Three to six bosons with gravity and Yukawa repulsion in two dimensions: energy bounds

N bosons move in the two-dimensional continuum at zero total momentum, with H = Σpᵢ²/2m + Σv(rᵢⱼ) and
v(r) = −1/r + 3 exp(−2r)/r.
Units are ħ = m = 1. Bound the ground-state energy E for N = 3 to 6, and decide which clusters are stable.

Bounds and ranges are rounded outwards (lower ends down, upper ends up), with pair levels rounded down, and ⟨h⟩ and its terms up. Percentages come from the printed numbers, and those after ≤ are rounded up.

Pair bounds. E is at least the number of pairs times the lowest level of h = −a∇² + v. Dropping each pair's overall motion gives a = 1/(N − 1); the Hall–Post identity Σ(pᵢ − pⱼ)² = NΣpᵢ² − (Σpᵢ)² drops nothing and gives a = 2/N. From above, exp(−Σrᵢⱼ²/2Ns) gives each pair ⟨h⟩ = a/2s + ⟨v⟩. Percentages are gaps to the best upper bound, relative to its size.

N = 3. With a = 0.5, E ≥ 3 × (−0.2922) = −0.8766 (14%); with a ≈ 0.6667, E ≥ 3 × (−0.2665) = −0.7995 (4.1%, 0.02 s). At s = 7.79, E ≤ 3 × (0.04279 − 0.26215) = −0.65808; a function of Σrᵢⱼ² reaches −0.67481.

N = 4. With a ≈ 0.3333, E ≥ 6 × (−0.329) = −1.974 (21%); with a = 0.5, E ≥ 6 × (−0.293) = −1.758 (8.1%, 0.01 s). At s = 6.99, E ≤ 6 × (0.03577 − 0.26642) = −1.38390; a function of Σrᵢⱼ² reaches −1.40193.

N = 5. With a = 0.25, E ≥ 10 × (−0.354) = −3.540 (26%); with a = 0.4, E ≥ 10 × (−0.313) = −3.130 (11%, 0.02 s). At s = 6.53, E ≤ 10 × (0.03063 − 0.26868) = −2.38050; a function of Σrᵢⱼ² reaches −2.40372.

N = 6. With a = 0.2, E ≥ 15 × (−0.372) = −5.580 (30%); with a ≈ 0.3333, E ≥ 15 × (−0.329) = −4.935 (15%, 0.02 s). At s = 6.23, E ≤ 15 × (0.02676 − 0.27004) = −3.64920; a function of Σrᵢⱼ² reaches −3.67982.

Upper bounds from sums of K Gaussians exp(−Σcᵢⱼrᵢⱼ²), symmetrized as needed:
system | K | E ≤ | gap to the best lower bound | time
N = 3 | 1 | −0.6580 | 18% | 0.01 s
N = 3 | 4 | −0.7629 | 4.8% | 0.1 s
N = 3 | 12 | −0.7676 | 4.2% | 0.3 s
N = 3 | 32 | −0.7677 | 4.1% | 2.9 s
N = 4 | 1 | −1.383 | 23% | 0.01 s
N = 4 | 4 | −1.607 | 9.3% | 0.4 s
N = 4 | 10 | −1.625 | 8.2% | 2.9 s
N = 4 | 24 | −1.626 | 8.1% | 13 s
N = 5 | 1 | −2.380 | 27% | 0.04 s
N = 5 | 2 | −2.737 | 14% | 1.1 s
N = 5 | 6 | −2.804 | 12% | 10 s
N = 5 | 14 | −2.810 | 11% | 49 s
N = 6 | 1 | −3.649 | 30% | 0.4 s
N = 6 | 2 | −4.187 | 17% | 12 s
N = 6 | 4 | −4.281 | 15% | 47 s
N = 6 | 7 | −4.308 | 15% | 142 s
Temple's inequality is not used, as it needs ⟨H²⟩, which for this potential and these states diverges.

Uncertified moments, in h's lowest level / in the last trial state:
N | ⟨T⟩ | rms r | R: probability of r < R
3 | 0.2673 / 0.2449 | 3.258 / 3.376 | 1.2: 0.091 / 0.090; 2.6: 0.484 / 0.449; 5.7: 0.951 / 0.943
4 | 0.5368 / 0.4566 | 2.908 / 3.143 | 1.2: 0.106 / 0.101; 2.4: 0.496 / 0.431; 5: 0.950 / 0.926
5 | 0.8892 / 0.7094 | 2.681 / 3.014 | 1.1: 0.092 / 0.089; 2.2: 0.480 / 0.393; 4.5: 0.947 / 0.900
6 | 1.319 / 0.9893 | 2.520 / 2.944 | 1.1: 0.100 / 0.094; 2.1: 0.484 / 0.377; 4.2: 0.948 / 0.877
Dividing ⟨h⟩'s excess by h's even-parity gap bounds the chance that a pair is outside that level: (−0.25590 + 0.2665)/0.1869 ≤ 5.7% for N = 3, (−0.2710 + 0.293)/0.197 ≤ 12% for N = 4, (−0.2810 + 0.313)/0.203 ≤ 16% for N = 5 and (−0.2872 + 0.329)/0.207 ≤ 21% for N = 6.

Results. Two particles have energy in [−0.23070, −0.23069]. For N = 3, −0.7995 ≤ E ≤ −0.7677: it is 0.537 to 0.569 below its lowest break-up threshold. For N = 4, −1.758 ≤ E ≤ −1.626: it is 0.82 to 1.00 below its lowest break-up threshold. For N = 5, −3.130 ≤ E ≤ −2.810: it is 1.05 to 1.51 below its lowest break-up threshold. For N = 6, −4.935 ≤ E ≤ −4.308: it is 1.17 to 2.13 below its lowest break-up threshold.